Anticommuting sets for ten Majorana fermions with ten couplings

The γᵢ are Hermitian, with γᵢγⱼ + γⱼγᵢ = 2δᵢⱼ, and act on 32 states, of both fermion parities. A string is a Hermitian product such as iγ₁γ₂, and squares to 1. Enclose the lowest eigenvalue E₀ of
  (a) H = −3γ₁γ₂γ₄γ₁₀ − γ₁γ₄γ₅γ₉ + 3γ₁γ₅γ₇γ₉ − 3γ₁γ₇γ₈γ₉ − 2γ₂γ₃γ₅γ₉ − 2γ₂γ₃γ₆γ₉ − 3γ₂γ₄γ₆γ₁₀ − γ₂γ₇γ₉γ₁₀ − 2γ₃γ₄γ₅γ₁₀ − 2γ₃γ₄γ₈γ₉
  (b) H = −3γ₁γ₂γ₄γ₁₀ + γ₁γ₄γ₅γ₉ + 4γ₁γ₅γ₇γ₉ + 4γ₁γ₇γ₈γ₉ − 4γ₂γ₃γ₅γ₉ − 4γ₂γ₃γ₆γ₉ − 4γ₂γ₄γ₆γ₁₀ + 3γ₂γ₇γ₉γ₁₀ − γ₃γ₄γ₅γ₁₀ + γ₃γ₄γ₈γ₉

Bounds are rounded outwards (lower ones down, upper ones up). Percentages come from the rounded numbers as printed.

(a) Giving each term its own lowest eigenvalue, E₀ ≥ −22. These terms anticommute:
  γ₁γ₂γ₄γ₁₀ with γ₁γ₅γ₇γ₉, γ₁γ₇γ₈γ₉, γ₂γ₃γ₅γ₉, γ₂γ₃γ₆γ₉, γ₂γ₄γ₆γ₁₀, γ₃γ₄γ₈γ₉
  γ₁γ₄γ₅γ₉ with γ₁γ₅γ₇γ₉, γ₂γ₃γ₆γ₉, γ₂γ₄γ₆γ₁₀, γ₂γ₇γ₉γ₁₀
  γ₁γ₅γ₇γ₉ with γ₁γ₇γ₈γ₉, γ₂γ₃γ₆γ₉, γ₃γ₄γ₅γ₁₀, γ₃γ₄γ₈γ₉
  γ₁γ₇γ₈γ₉ with γ₂γ₃γ₅γ₉, γ₂γ₃γ₆γ₉
  γ₂γ₃γ₅γ₉ with γ₂γ₃γ₆γ₉, γ₂γ₄γ₆γ₁₀
  γ₂γ₃γ₆γ₉ with γ₃γ₄γ₅γ₁₀
  γ₂γ₄γ₆γ₁₀ with γ₃γ₄γ₈γ₉
  γ₂γ₇γ₉γ₁₀ with γ₃γ₄γ₅γ₁₀, γ₃γ₄γ₈γ₉
A sum Σ aP of mutually anticommuting strings squares to Σ a², so it is at least −√(Σ a²). Splitting the terms into such groups,
  −2γ₂γ₃γ₅γ₉ − 2γ₂γ₃γ₆γ₉ − 3γ₁γ₇γ₈γ₉ − 3γ₁γ₂γ₄γ₁₀ ≥ −√(4 + 4 + 9 + 9) = −√26
  −γ₁γ₄γ₅γ₉ − γ₂γ₇γ₉γ₁₀ ≥ −√(1 + 1) = −√2
  3γ₁γ₅γ₇γ₉ − 2γ₃γ₄γ₅γ₁₀ ≥ −√(9 + 4) = −√13
  −2γ₃γ₄γ₈γ₉ − 3γ₂γ₄γ₆γ₁₀ ≥ −√(4 + 9) = −√13
and E₀ ≥ −√2 − 2√13 − √26 ≥ −13.7244.

Putting a = ⟨P⟩ gives Σ⟨P⟩² ≤ 1 on any such set. These inequalities can be added with weights, even where the sets overlap. The weighted sets
  1 × {γ₁γ₄γ₅γ₉, γ₁γ₅γ₇γ₉, γ₂γ₃γ₆γ₉}
  3 × {γ₁γ₂γ₄γ₁₀, γ₁γ₅γ₇γ₉, γ₁γ₇γ₈γ₉, γ₂γ₃γ₆γ₉}
  3 × {γ₁γ₂γ₄γ₁₀, γ₁γ₇γ₈γ₉, γ₂γ₃γ₅γ₉, γ₂γ₃γ₆γ₉}
  2 × {γ₁γ₅γ₇γ₉, γ₂γ₃γ₆γ₉, γ₃γ₄γ₅γ₁₀}
  1 × {γ₁γ₄γ₅γ₉, γ₂γ₄γ₆γ₁₀}
  1 × {γ₁γ₂γ₄γ₁₀, γ₂γ₃γ₅γ₉, γ₂γ₄γ₆γ₁₀}
  4 × {γ₁γ₂γ₄γ₁₀, γ₂γ₄γ₆γ₁₀, γ₃γ₄γ₈γ₉}
  2 × {γ₂γ₇γ₉γ₁₀, γ₃γ₄γ₅γ₁₀}
add up to 11⟨γ₁γ₂γ₄γ₁₀⟩² + 2⟨γ₁γ₄γ₅γ₉⟩² + 6⟨γ₁γ₅γ₇γ₉⟩² + 6⟨γ₁γ₇γ₈γ₉⟩² + 4⟨γ₂γ₃γ₅γ₉⟩² + 9⟨γ₂γ₃γ₆γ₉⟩² + 6⟨γ₂γ₄γ₆γ₁₀⟩² + 2⟨γ₂γ₇γ₉γ₁₀⟩² + 4⟨γ₃γ₄γ₅γ₁₀⟩² + 4⟨γ₃γ₄γ₈γ₉⟩² ≤ 17. By Cauchy–Schwarz, with each squared coupling divided by its coefficient in that sum,
  ⟨H⟩² ≤ 17·(9/11 + 1/2 + 9/6 + 9/6 + 4/4 + 4/9 + 9/6 + 1/2 + 4/4 + 4/4) = 32861/198,
so E₀ ≥ −12.8828.

For an upper bound, start from the uniform mixture with γ₁γ₇γ₈γ₉ = γ₃γ₄γ₅γ₁₀ = γ₂γ₄γ₆γ₁₀ = 1. With c = cos θ and s = sin θ, U = exp(iθG/2) has U†PU = cP + i·sPG if P anticommutes with G. Apply U in turn for
  G = iγ₅γ₈, c₁ = 15/17, s₁ = −8/17
  G = iγ₁γ₆, c₂ = 12/13, s₂ = −5/13
  G = iγ₂γ₃γ₆γ₈γ₉γ₁₀, c₃ = 12/13, s₃ = −5/13
  G = iγ₁γ₂γ₃γ₆γ₇γ₈, c₄ = 12/13, s₄ = −5/13
Only products of the fixed strings have nonzero means in the starting state, so ⟨γ₁γ₂γ₄γ₁₀⟩ = −s₂ = 5/13, ⟨γ₁γ₄γ₅γ₉⟩ = ⟨γ₂γ₃γ₅γ₉⟩ = ⟨γ₂γ₇γ₉γ₁₀⟩ = 0, ⟨γ₁γ₅γ₇γ₉⟩ = s₁c₂c₃ = −1152/2873, ⟨γ₁γ₇γ₈γ₉⟩ = c₁c₂c₄ = 2160/2873, ⟨γ₂γ₃γ₆γ₉⟩ = −c₁c₂s₄ = 900/2873, ⟨γ₂γ₄γ₆γ₁₀⟩ = c₂c₃ = 144/169, ⟨γ₃γ₄γ₅γ₁₀⟩ = c₁c₄ = 180/221, ⟨γ₃γ₄γ₈γ₉⟩ = −c₂s₃ = 60/169. This gives ⟨H⟩ = −3·(5/13) + 3·(−1152/2873) − 3·(2160/2873) − 2·(900/2873) − 3·(144/169) − 2·(180/221) − 2·(60/169) ≤ −10.1340.

Hence −12.8828 ≤ E₀ ≤ −10.1340, a gap of 27% of the trial energy's depth below the spectrum's mean (at 0). Numerically (uncertified) E₀ ≈ −11.2535, so the lower bound has 59% of the slack.

(b) Term by term, E₀ ≥ −29. Grouping the terms,
  −4γ₂γ₃γ₅γ₉ − 4γ₂γ₄γ₆γ₁₀ ≥ −√(16 + 16) = −4√2
  −4γ₂γ₃γ₆γ₉ + 4γ₁γ₅γ₇γ₉ + 4γ₁γ₇γ₈γ₉ − 3γ₁γ₂γ₄γ₁₀ ≥ −√(16 + 16 + 16 + 9) = −√57
  −γ₃γ₄γ₅γ₁₀ + 3γ₂γ₇γ₉γ₁₀ ≥ −√(1 + 9) = −√10
  γ₁γ₄γ₅γ₉ + γ₃γ₄γ₈γ₉ ≥ −2 (term by term)
and E₀ ≥ −2 − 4√2 − √10 − √57 ≥ −18.3690.

The weighted sets
  1 × {γ₁γ₄γ₅γ₉, γ₁γ₅γ₇γ₉, γ₂γ₃γ₆γ₉}
  8 × {γ₁γ₂γ₄γ₁₀, γ₁γ₅γ₇γ₉, γ₁γ₇γ₈γ₉, γ₂γ₃γ₆γ₉}
  2 × {γ₁γ₂γ₄γ₁₀, γ₁γ₇γ₈γ₉, γ₂γ₃γ₅γ₉, γ₂γ₃γ₆γ₉}
  7 × {γ₁γ₂γ₄γ₁₀, γ₂γ₃γ₅γ₉, γ₂γ₄γ₆γ₁₀}
  1 × {γ₁γ₄γ₅γ₉, γ₂γ₇γ₉γ₁₀}
  2 × {γ₂γ₇γ₉γ₁₀, γ₃γ₄γ₈γ₉}
  2 × {γ₂γ₇γ₉γ₁₀, γ₃γ₄γ₅γ₁₀}
add up to 17⟨γ₁γ₂γ₄γ₁₀⟩² + 2⟨γ₁γ₄γ₅γ₉⟩² + 9⟨γ₁γ₅γ₇γ₉⟩² + 10⟨γ₁γ₇γ₈γ₉⟩² + 9⟨γ₂γ₃γ₅γ₉⟩² + 11⟨γ₂γ₃γ₆γ₉⟩² + 7⟨γ₂γ₄γ₆γ₁₀⟩² + 5⟨γ₂γ₇γ₉γ₁₀⟩² + 2⟨γ₃γ₄γ₅γ₁₀⟩² + 2⟨γ₃γ₄γ₈γ₉⟩² ≤ 23. By Cauchy–Schwarz,
  ⟨H⟩² ≤ 23·(9/17 + 1/2 + 16/9 + 16/10 + 16/9 + 16/11 + 16/7 + 9/5 + 1/2 + 1/2) = 34480657/117810,
so E₀ ≥ −17.1079.

For an upper bound, start from the uniform mixture with γ₁γ₇γ₈γ₉ = γ₂γ₇γ₉γ₁₀ = −1, γ₂γ₄γ₆γ₁₀ = 1. Apply U in turn for
  G = iγ₅γ₈, c₁ = 21/29, s₁ = 20/29
  G = iγ₁γ₂γ₃γ₆γ₇γ₈, c₂ = 21/29, s₂ = 20/29
  G = iγ₃γ₄γ₅γ₆γ₉γ₁₀, c₃ = 15/17, s₃ = −8/17
  G = iγ₁γ₆, c₄ = 24/25, s₄ = −7/25
Then ⟨γ₁γ₂γ₄γ₁₀⟩ = −c₃s₄ = 21/85, ⟨γ₁γ₄γ₅γ₉⟩ = ⟨γ₃γ₄γ₅γ₁₀⟩ = ⟨γ₃γ₄γ₈γ₉⟩ = 0, ⟨γ₁γ₅γ₇γ₉⟩ = −s₁c₄ = −96/145, ⟨γ₁γ₇γ₈γ₉⟩ = −c₁c₂c₃c₄ = −31752/71485, ⟨γ₂γ₃γ₅γ₉⟩ = −s₃ = 8/17, ⟨γ₂γ₃γ₆γ₉⟩ = c₁s₂c₃c₄ = 6048/14297, ⟨γ₂γ₄γ₆γ₁₀⟩ = c₃c₄ = 72/85, ⟨γ₂γ₇γ₉γ₁₀⟩ = −1. This gives ⟨H⟩ = −3·(21/85) + 4·(−96/145) + 4·(−31752/71485) − 4·(8/17) − 4·(6048/14297) − 4·(72/85) + 3·(−1) ≤ −15.1288.

Hence −17.1079 ≤ E₀ ≤ −15.1288, a gap of 13% of the trial energy's depth below the spectrum's mean (at 0). Numerically E₀ ≈ −15.5543, so the lower bound has 79% of the slack.